20 spin-polarized electrons on Haldane's sphere at 2l = 39 with Coulomb repulsion in graphene's n = 1 level

N = 20 spin-polarized electrons share the 40 orbitals of one Landau level on a sphere, a finite shell with l = 39/2. That is the value 2l = (9/4) N − 6 of Jain's ν = 4/9 state. With n_m the number of pairs of angular momentum 2l − m (m odd), and Haldane's pseudopotentials V_m as coefficients,
H = 0.5178 n₁ + 0.3132 n₃ + 0.2429 n₅ + 0.2075 n₇ + 0.1854 n₉ + 0.1701 n₁₁ + 0.1588 n₁₃ + 0.1501 n₁₅ + 0.1432 n₁₇ + 0.1377 n₁₉ + 0.1332 n₂₁ + 0.1295 n₂₃ + 0.1265 n₂₅ + 0.1241 n₂₇ + 0.1221 n₂₉ + 0.1205 n₃₁ + 0.1193 n₃₃ + 0.1184 n₃₅ + 0.1179 n₃₇ + 0.1177 n₃₉.
These are the rounded values for 1/r (in units of e²/εℓ) in graphene's n = 1 level (equal parts of n = 0 and n = 1), with r the chord in magnetic lengths ℓ and radius √19. There is no neutralizing background. Bound the ground-state energy E.

Bounds are rounded outwards (lower ones down, upper ones up), and the certificate's constant down. Gaps come from the printed numbers, and the shares of the excess are rounded to sum to 100%.

The 20 numbers n_m ≥ 0 sum to 190. Spread evenly over the pair states they give 40.377, the mean energy of all 1.4×10¹¹ states. The occupations 1000011111110000000011111111000000011110 of the L_z orbitals give E ≤ 38.560. An unrestricted determinant (0.6 s) gives E ≤ 38.379. Gaps to the best upper bound are given as shares of the 1.998 gained below that mean.

Minimizing ⟨H⟩ over mean n_m, under conditions that every state obeys, bounds E from below. The rank-k density multipole has the square G_k = 20 + 2 Σ R_k(m) n_m ≥ 0, where the 6j symbol in R_k(m) = 40(−1)^m{39/2 39/2 39−m; 39/2 39/2 k} makes it a polynomial in x = (39 − m)(40 − m)/799.5 − 1: R₁ = x, R₂ = (1599 x² + 2 x − 533)/1064.
With G₁ alone, the minimum 31.253 has n₁₁ ≈ 95.73 and n₁₃ ≈ 94.27, where R₁ ≈ 0.016, −0.122 and G₁ = 0. Dually, with rounded multipliers, every V_m ≥ 0.1688 + 0.0821 R₁, and Σ R_k n_m ≥ −10, so E ≥ 190·0.1688 − 10·0.0821 ≥ 31.251.
With G₁ and G₂ alone, the minimum 33.914 has n₇ ≈ 83.16, n₉ ≈ 60.31 and n₃₉ ≈ 46.53, where R₂ ≈ −0.346, −0.461, 1.000 and G₁ = G₂ = 0. Dually, again with rounded multipliers, every V_m ≥ 0.1864 + 0.1101 R₁ + 0.0413 R₂, so E ≥ 190·0.1864 − 10·0.1514 ≥ 33.902.
With G₁, …, G₃ alone, the minimum 35.620 has n₅ ≈ 92.16, n₇ ≈ 4.42, n₂₁ ≈ 59.50 and n₂₃ ≈ 33.93, where R₃ ≈ −0.443, −0.402, 0.392, 0.274 and G₁ = G₂ = G₃ = 0.
With G₁, …, G₄ alone, the minimum 36.564 has n₃ ≈ 29.37, n₅ ≈ 48.61, n₁₅ ≈ 3.60, n₁₇ ≈ 88.50 and n₃₉ ≈ 19.92, where R₄ ≈ −0.433, −0.282, 0.164, −0.046, 1.000 and G₁ = G₂ = G₃ = G₄ = 0.
Each row gives the bound, and the multipole that its minimum violates most, both from unrounded n_m.
conditions | E ≥ | gap | worst multipole | time
G_k, k ≤ 1 | 31.253 | 357% | G₂ = −166 | <1 ms
G_k, k ≤ 2 | 33.914 | 223% | G₃ = −169 | <1 ms
G_k, k ≤ 3 | 35.620 | 138% | G₄ = −107 | 2 ms
G_k, k ≤ 4 | 36.564 | 91% | G₅ = −88 | 2 ms
G_k, k ≤ 5 | 36.913 | 73% | G₆ = −48 | 3 ms
G_k, k ≤ 6 | 36.994 | 69% | G₁₅ = −73 | 4 ms
G_k, k ≤ 8 | 37.005 | 69% | G₁₀ = −28 | 6 ms
G_k, k ≤ 10 | 37.006 | 69% | G₁₅ = −34 | 7 ms
G_k, k ≤ 12 | 37.006 | 69% | G₂₇ = −29 | 9 ms
G_k, k ≤ 16 | 37.106 | 64% | G₁₇ = −16 | 20 ms
G_k, k ≤ 20 | 37.126 | 63% | G₂₇ = −8.4 | 50 ms
G_k, k ≤ 28 | 37.127 | 63% | G₃₆ = −2.8 | 0.1 s
G_k, k ≤ 39 | 37.128 | 63% | all ≥ 0 | 0.2 s
Onsager's choice, subtracting the potential's own multipole expansion, gives 36.986 (gap 70%).

A rounded certificate for the full linear program subtracts
0.10205 G₁ + 0.08043 G₂ + 0.05467 G₃ + 0.03088 G₄ + 0.01318 G₅ + 0.00316 G₆ + 0.00081 G₁₂ + 0.00329 G₁₃ + 0.00603 G₁₄ + 0.00744 G₁₅ + 0.00676 G₁₆ + 0.00452 G₁₇ + 0.00156 G₁₈ + 0.00036 G₂₇ + 0.00032 G₂₈ + 0.00009 G₃₆
from H, leaving the constant −6.311000 and pair energies ≥ 0.228616. So E ≥ 190·0.228616 − 6.311000 ≥ 37.126. The best trial state's excess of 1.253 over that sits, by unrounded values, in G₃ (22%), G₄ (18%), G₂ (18%), G₅ (10%), G₁ (8%) and G₁₅ (4%), with the other 20% in smaller terms. The unrounded certificate, which isn't printed, proves the stronger 37.128.

For cubic O, O†O + OO† has no three-body part, so it constrains the n_m too. Its positivity for O = a†a†a† (T1: 54 blocks up to 7×7, 0.1 s) gives 37.497 (gap 44%). Adding O = a†a†a (T2: 58 blocks up to 20×20, 0.4 s) gives 37.674 (gap 35%). In all, 37.674 ≤ E ≤ 38.379, with the lower bound from the run with T2, whose own certificate isn't printed.

The mean n_m for m ≤ 19 at each optimum, and the structure factor from all the unrounded n_m (uncertified):
m | x | spread evenly | linear program | + T1, T2 | best trial
1 | 0.85 | 18.76 | 2.12 | 7.12 | 11.25
3 | 0.67 | 17.78 | 40.89 | 28.70 | 22.85
5 | 0.49 | 16.81 | 14.35 | 17.45 | 17.82
7 | 0.32 | 15.83 | 0.38 | 11.34 | 12.94
9 | 0.16 | 14.86 | 13.86 | 13.28 | 14.20
11 | 0.02 | 13.88 | 21.18 | 16.09 | 16.08
13 | −0.12 | 12.91 | 29.25 | 15.69 | 15.08
15 | −0.25 | 11.94 | 6.88 | 13.48 | 12.28
17 | −0.37 | 10.96 | 2.87 | 10.69 | 9.92
19 | −0.47 | 9.99 | 0 | 8.82 | 9.15
G_k/20 for k = 1, …, 12, linear program: 0, 0, 0, 0, 0, 0, 1.31, 4.34, 0.80, 0.50, 1.19, 0.
+ T1, T2: 0.00, 0.03, 0.08, 0.17, 0.30, 0.53, 1.66, 1.55, 1.12, 0.83, 0.62, 0.46.
Best trial: 0.05, 0.14, 0.25, 0.37, 0.48, 0.60, 1.04, 1.31, 0.76, 0.65, 0.62, 0.55.

Adding ⟨H⟩ ≤ 38.379 and extremizing each quantity proves that every ground state has 7.05 ≤ ⟨n₁⟩ ≤ 14.44, 9.37 ≤ ⟨n₃⟩ ≤ 30.37, 3.01 ≤ ⟨G₈⟩ ≤ 56.01 and G₁ ≤ 7.24. As L(L + 1) = 399.75 G₁, its angular momentum is L ≤ 53, out of a possible 200.